Barta's bound for the XXZ model on a polyhedron of 4 triangles and 12 quadrilaterals

For 16 spins 1/2, H = Σ (−SᵢˣSⱼˣ − SᵢʸSⱼʸ + SᵢᶻSⱼᶻ) over 30 bonds: the path 1–2–…–16, 1–3, 1–12, 2–8, 4–8, 4–12, 4–13, 4–16, 5–7, 6–13, 8–12, 8–13, 9–11, 10–13, 12–15, 14–16. Bound the lowest energy E with total Sᶻ = 0, and the step from E to the lowest energy with Sᶻ = 1.

Bounds are rounded outwards (lower ones down, upper ones up) unless marked “about”. Errors and the step's range come from the printed bounds.

Every exchange element is −1/2, though the graph has odd loops, so E ≥ min Hψ/ψ for any ψ > 0 on the 12,870 configurations with 8 spins down. If a counts antiparallel bonds, ψ = 1 has Hψ/ψ = 7.5 − a. As a is at most 24 and averages 30×2×8×8/(16×15) = 16, −16.5 ≤ E ≤ −8.500.

Take ψ = tᵃ with t = 1.19. Exchanging an antiparallel bond's spins adds −½t^(the change in a) to the diagonal energy. The worst configuration at each a:
a | configurations | down spins of the worst | Hψ/ψ
24 | 6 | {2,4,6,7,9,10,12,14} | −4.5 − ½(8t⁻² + 8t⁻³ + 4t⁻⁵ + 4t⁻⁶) ≥ −11.241
22 | 144 | {2,4,5,6,9,10,12,14} | −3.5 − ½(t² + 1 + 3t⁻¹ + 7t⁻² + 5t⁻³ + 2t⁻⁴ + 2t⁻⁵ + t⁻⁶) ≥ −11.018
21 | 168 | {1,2,4,6,7,10,11,14} | −3 − ½(4t + 3 + 2t⁻¹ + 5t⁻² + t⁻³ + 2t⁻⁴ + t⁻⁵ + t⁻⁶ + 2t⁻⁷) ≥ −10.963
20 | 768 | {1,4,5,7,9,10,12,14} | −2.5 − ½(2t² + 2 + 6t⁻¹ + 8t⁻² + 2t⁻³) ≥ −10.856
19 | 888 | {1,4,5,7,8,10,12,14} | −2 − ½(2t² + 6t + 2 + 7t⁻² + 2t⁻⁵) ≥ −10.877
18 | 1512 | {1,4,5,6,9,11,12,14} | −1.5 − ½(4t² + 2t + 5 + 3t⁻¹ + 3t⁻² + t⁻³) ≥ −10.639
17 | 2040 | {1,4,5,7,8,9,12,14} | −1 − ½(t³ + 4t² + 4t + 5 + 2t⁻² + t⁻³) ≥ −10.558
16 | 1770 | {1,4,5,8,9,12,13,14} | −0.5 − ½(8t³ + 8) ≥ −11.241
15 | 1968 | {2,3,4,5,8,9,13,14} | −½(2t⁴ + 2t³ + 5t² + 2t + 4) ≥ −10.421
14 | 1728 | {1,2,6,7,8,9,13,14} | 0.5 − ½(t⁶ + 2t⁴ + 7t² + 2t + 2) ≥ −10.072
13 | 984 | {1,3,4,5,6,10,12,13} | 1 − ½(2t⁵ + 2t⁴ + t³ + 6t² + t + 1) ≥ −9.578
12 | 480 | {2,6…10,13,14} | 1.5 − ½(4t⁶ + 8t²) ≥ −9.844
11 | 264 | {1,2,3,6…10} | 2 − ½(2t⁵ + 2t⁴ + 3t² + 2t + 2) ≥ −6.706
10 | 120 | {1,2,3,5,6,7,10,11} | 2.5 − ½(6t⁵ + 2t³ + 2) ≥ −7.345
9 | 24 | {1,2,3,5…9} | 3 − ½(2t⁵ + 2t⁴ + 2t³ + 3t²) ≥ −5.202
8 | 6 | {1…8} | 3.5 − ½(4t³ + 4t²) ≥ −2.703
So E ≥ −11.241. Raising t worsens the row a = 16, and lowering it a = 24. Numerically, those values of a hold 6.6% and 1.1% of the true state's weight.

For comparison, H is half the sum of the stars of 3 and 6 bonds around every site, with the minima −(3 + 2)/4 and −(6 + 2)/4, so E ≥ ½(−12×1.25 − 4×2) = −11.5.

The eigenvector certifies −10.20159 ≤ E ≤ −10.20158. Barta's and Rayleigh's bounds, each optimized, with parameters counted after symmetry and errors relative to that upper end:
  tᵃ (1 parameter): −11.241 (10%) and −9.990 (2.1%)
  a factor per bond (3 parameters): −10.854 (6.4%) and −10.168 (0.33%)
  + pairs at distance 2 (5 parameters): −10.571 (3.6%) and −10.187 (0.14%)
  + all pairs (7 parameters): −10.553 (3.4%) and −10.188 (0.13%)
Rayleigh's best t is about 1.286, and at its unrounded value Barta's bound is about −14.2.

With 7 spins down, such functions give [−10.471, −9.991]. So by them alone the step lies between −10.471 + 10.188 = −0.283 and −9.991 + 10.553 = 0.562, which doesn't even show its sign. That sector's eigenvector certifies [−10.01457, −10.01456], and the two eigenvectors narrow the difference to [0.18701, 0.18703].